Two-sided Dirac bounds for a quark with scalar confinement

In the continuum in three dimensions (ħ = c = 1, unit mass), the radial Dirac equations are G′ + κG/r = (1 + S + E − V)F and F′ − κF/r = (1 + S − E + V)G, with V = −0.6e^(−r)/r and S = 2r^(3/2). The less singular solution is taken at r = 0. Bound the lowest level above −1 for κ = −3, κ = 2 and κ = −4. Errors are relative to E.

Bounds are rounded outwards (lower ones down, upper ones up). Errors come from the printed numbers.

Eliminating F shows that Q = ∫[(G′ + κG/r)²/(1 + S + E − V) + (1 + S − E + V)G²] dr vanishes on an eigenfunction. Its denominator is positive for E > −1, as V ≤ S. Completing the square with any guess y(r) for −F/G gives Q ≥ ∫(1 + y²)(L − E)G² dr, where L = V + ((1 + S)(1 − y²) + y′ − 2κy/r)/(1 + y²). So E ≥ inf L. Since Q falls as E rises, any G with Q < 0 at a trial energy puts a level below it (Talman's minimax). Averages are taken in G². From a simple start, and with coefficients from convex optimization, each step adds the term that does best and can be rounded and proved in interval arithmetic, with near ties going to the shorter formula. A few of the others, picked by rank, are compared with it, using unrounded and uncertified optima. The tables give L at a few radii, the lower bound's error, and the time to round and prove it. Errors are measured from the middle of a validated node count's interval.

Take κ = −3.
1. With y = 0.45, L = V + (0.7975(1 + S) + 2.7/r)/1.2025 ≥ 4.01, tightest at r ≈ 0.96.
2. Adding r/√(4 + r²) removes 99% of the error. That gain would be 93% as large with r e^(−0.2r) and 29% with r/(0.01 + r²). With y = 0.115 + 0.7278r/√(4 + r²), y′ + 6y/r = 0.69/r + 1.4556(14 + 3r²)/(4 + r²)^(3/2) and L ≥ 4.235, tightest at r ≈ 0.71 and 1.2.
3. Adding r/(2 + r) removes 44% of the error. That gain would be 55% as large with r/(0.01 + r²) and 14% with 1/(0.05 + r). With y = 0.1011 + 0.58r/√(4 + r²) + 0.2393r/(2 + r), y′ + 6y/r = 0.6066/r + 1.16(14 + 3r²)/(4 + r²)^(3/2) + 0.4786(7 + 3r)/(2 + r)² and L ≥ 4.23571, tightest at r ≈ 0.61 and 1.2.
4. Adding r/(1 + r) removes 45% of the error. That gain would be 83% as large with e^(−0.2r) and 42% with r/√(1 + r²). With y = 0.1011 + 0.47r/√(4 + r²) + 0.51r/(2 + r) − 0.08186r/(1 + r), y′ + 6y/r = 0.6066/r + 0.94(14 + 3r²)/(4 + r²)^(3/2) + 1.02(7 + 3r)/(2 + r)² − 0.08186(7 + 6r)/(1 + r)² and L ≥ 4.23612, tightest at r ≈ 0.69 and 1.2.
A node count gives 4.236621 < E < 4.236622.
step | L(0.4) | L(0.72) | L(0.99) | L(1.3) | L(2) | error | time
1 | 5.61 | 4.19 | 4.01 | 4.23 | 5.50 | 5.3% | 20 ms
2 | 4.2598 | 4.2351 | 4.2358 | 4.2352 | 4.2814 | 0.038% | 0.1 s
3 | 4.23989 | 4.23603 | 4.23619 | 4.23604 | 4.2745 | 0.022% | 0.3 s
4 | 4.24192 | 4.23615 | 4.23640 | 4.23618 | 4.2550 | 0.012% | 0.5 s
G = r³ e^(−3.5r) has ⟨V + S⟩ ≈ 1.7908 and ⟨3.5²/(5.39 + S − V)⟩ ≈ 1.5917, whose sum is below 3.39, so E ≤ 4.39 (3.6%). G = r³ e^(−1.66r²) has ⟨V + S⟩ ≈ 1.753491 and ⟨(3.32r)²/(5.2377 + S − V)⟩ ≈ 1.484147, whose sum is below 3.2377, so E ≤ 4.2377 (0.025%). The Schrödinger equation gives about 7.167, rest mass included, which these bounds exclude even without the node count.

Take κ = 2.
1. With y = −0.5, L = V + (0.75(1 + S) + 2/r)/1.25 ≥ 3.11, tightest at r ≈ 0.83.
2. Adding e^(−2r) removes 94% of the error. That gain would be 99.7% as large with 1/(0.2 + r). With y = 0.28 − 3.77e^(−2r), y′ − 4y/r = −1.12/r + 7.54(2 + r)e^(−2r)/r and L ≥ 4.313, tightest at r ≈ 1.1.
3. Adding 1/(0.5 + r) removes 63% of the error. That gain would be 83% as large with r/(25 + r²). With y = 1 − 1.5e^(−2r) − 1.516/(0.5 + r), y′ − 4y/r = −4/r + (6/r + 3)e^(−2r) + 6.064(2 + 5r)/(r(1 + 2r)²) and L ≥ 4.359, tightest at r ≈ 0.60 and 1.2.
A node count gives 4.38649 < E < 4.38650.
step | L(0.3) | L(0.58) | L(0.89) | L(1.2) | L(2) | error | time
1 | 4.65 | 3.31 | 3.13 | 3.36 | 4.75 | 29% | 20 ms
2 | 4.486 | 4.348 | 4.348 | 4.338 | 5.777 | 1.7% | 0.1 s
3 | 4.675 | 4.360 | 4.372 | 4.362 | 4.659 | 0.63% | 0.2 s
G = r³ e^(−3.6r) has ⟨V + S⟩ ≈ 1.6879 and ⟨(5/r − 3.6)²/(5.49 + S − V)⟩ ≈ 1.8004, whose sum is below 3.49, so E ≤ 4.49 (2.4%). G = r³ e^(−10.9√(r² + 9)) has ⟨V + S⟩ ≈ 1.708662 and ⟨(5/r − 10.9r/√(9 + r²))²/(5.3921 + S − V)⟩ ≈ 1.683411, whose sum is below 3.3921, so E ≤ 4.3921 (0.13%).

Take κ = −4.
1. With y = 0.44, L = V + (0.8064(1 + S) + 3.52/r)/1.1936 ≥ 4.73, tightest at r ≈ 1.1.
2. Adding r/√(4 + r²) removes 98% of the error. That gain would be 97% as large with r e^(−0.2r). With y = 0.083 + 0.7192r/√(4 + r²), y′ + 8y/r = 0.664/r + 2.8768(9 + 2r²)/(4 + r²)^(3/2) and L ≥ 4.9365, tightest at r ≈ 0.58 and 1.2.
3. Adding e^(−0.5r) removes 83% of the error. That gain would be 95% as large with r e^(−0.2r). With y = 0.53 + 0.337r/√(4 + r²) − 0.45457e^(−0.5r), y′ + 8y/r = 4.24/r + 1.348(9 + 2r²)/(4 + r²)^(3/2) + 0.227285(r − 16)e^(−0.5r)/r and L ≥ 4.93912, tightest at r ≈ 1.2.
A node count gives 4.939653 < E < 4.939654.
step | L(0.6) | L(0.86) | L(1.1) | L(1.4) | L(2) | error | time
1 | 5.67 | 4.89 | 4.73 | 4.91 | 5.93 | 4.2% | 20 ms
2 | 4.9367 | 4.9385 | 4.9370 | 4.9392 | 5.0121 | 0.064% | 0.1 s
3 | 4.94063 | 4.93923 | 4.93921 | 4.93941 | 4.9542 | 0.011% | 0.3 s
G = r⁴ e^(−4r) has ⟨V + S⟩ ≈ 2.2505 and ⟨4²/(6.1 + S − V)⟩ ≈ 1.8401, whose sum is below 4.1, so E ≤ 5.1 (3.2%). G = r⁴ e^(−1.67r²) has ⟨V + S⟩ ≈ 2.2476851 and ⟨(3.34r)²/(5.94001 + S − V)⟩ ≈ 1.6923146, whose sum is below 3.94001, so E ≤ 4.94001 (0.0072%).

Without the node counts, the best bounds above put E(2) − E(−3) between 0.121 and 0.156, which fixes the sign of this spin–orbit splitting, and E(−4) − E(2) between 0.547 and 0.582.